Both bounds from the moments of r₁₂: masses 4/3 and 1 with the repulsion 1/(20r)

In the 3D continuum, two particles around a fixed centre have, in scaled units,
H = 3p₁²/8 + p₂²/2 − 1/r₁ − 1/r₂ + V, with V = 1/(20r₁₂).
Bound the lowest energy E.

Final and intermediate bounds are rounded outwards (lower ones down, upper ones up), with their terms rounded in the safe direction and Δ down. Gaps come from the printed bounds.

1. The bare state. Without V the ground state is φ = exp(−4r₁/3 − r₂), at −7/6, and the next level is 3/8 higher. That alone gives E ≥ −1.16667. Convolving the two clouds gives u = r₁₂ the density −(18432u/343 − 1024u²/49)e^(−2u) + (18432u/343 + 768u²/49)e^(−8u/3), so
⟨1/u⟩ = 244/343, ⟨u⟩ = 5295/2744, ⟨u²⟩ = 75/16, ⟨u³⟩ ≈ 13.674995, ⟨u⁴⟩ = 23805/512, ⟨u⁵⟩ ≈ 180.39522.

2. Lower bounds. For any f(u), write ⟨f⟩φ as fφ plus a part orthogonal to φ. A state's overlap with the first is limited by its ⟨V⟩, and with the second by its excitation energy, through Cauchy–Schwarz. So E ≥ −7/6 + Δ whenever 0 < Δ < 3/8 and ⟨f⟩²/Δ ≥ ⟨f²/V⟩ + Var f/(3/8 − Δ).
f = 1 is Bazley's choice: ⟨1/V⟩ ≤ 38.594 allows Δ = 0.02591, so E ≥ −1.14076.
f = 1 − 0.2u: f² = 1 − 0.4u + 0.04u², ⟨f⟩ ≥ 0.61406, ⟨f²/V⟩ ≤ 12.034 and Var f ≤ 0.03856. As 0.61406²/0.03104 ≥ 12.034 + 0.03856/(3/8 − 0.03104), E ≥ −1.13563.
f = 1 − 0.4u + 0.045u²: f² = 1 − 0.8u + 0.25u² − 0.036u³ + 0.002025u⁴, ⟨f⟩ ≥ 0.43907, ⟨f²/V⟩ ≤ 5.7985 and Var f ≤ 0.03722. As 0.43907²/0.03263 ≥ 5.7985 + 0.03722/(3/8 − 0.03263), E ≥ −1.13404.

3. Upper bounds. The trial state g(u)φ lies ⟨(7/8)g′² + Vg²⟩/⟨g²⟩ above −7/6.
g = 1: E ≤ −7/6 + 0.035569 ≤ −1.13109.
g = 1 + 0.02u: g² = 1 + 0.04u + 0.0004u² and g′² = 0.0004, so E ≤ −7/6 + (0.00035 + 0.037608)/1.0790 ≤ −1.13148.
A quadratic term would gain less than 0.00006 (uncertified).

Result: −1.13404 ≤ E ≤ −1.13148. Relative to the trial energy's rise above step 1, 0.03519, the gaps are 26.4% (constant f), 11.8% (linear f) and 7.3% (quadratic f). A large basis gives −1.13156 (uncertified), 0.00248 above the lower bound and 0.00008 below the upper.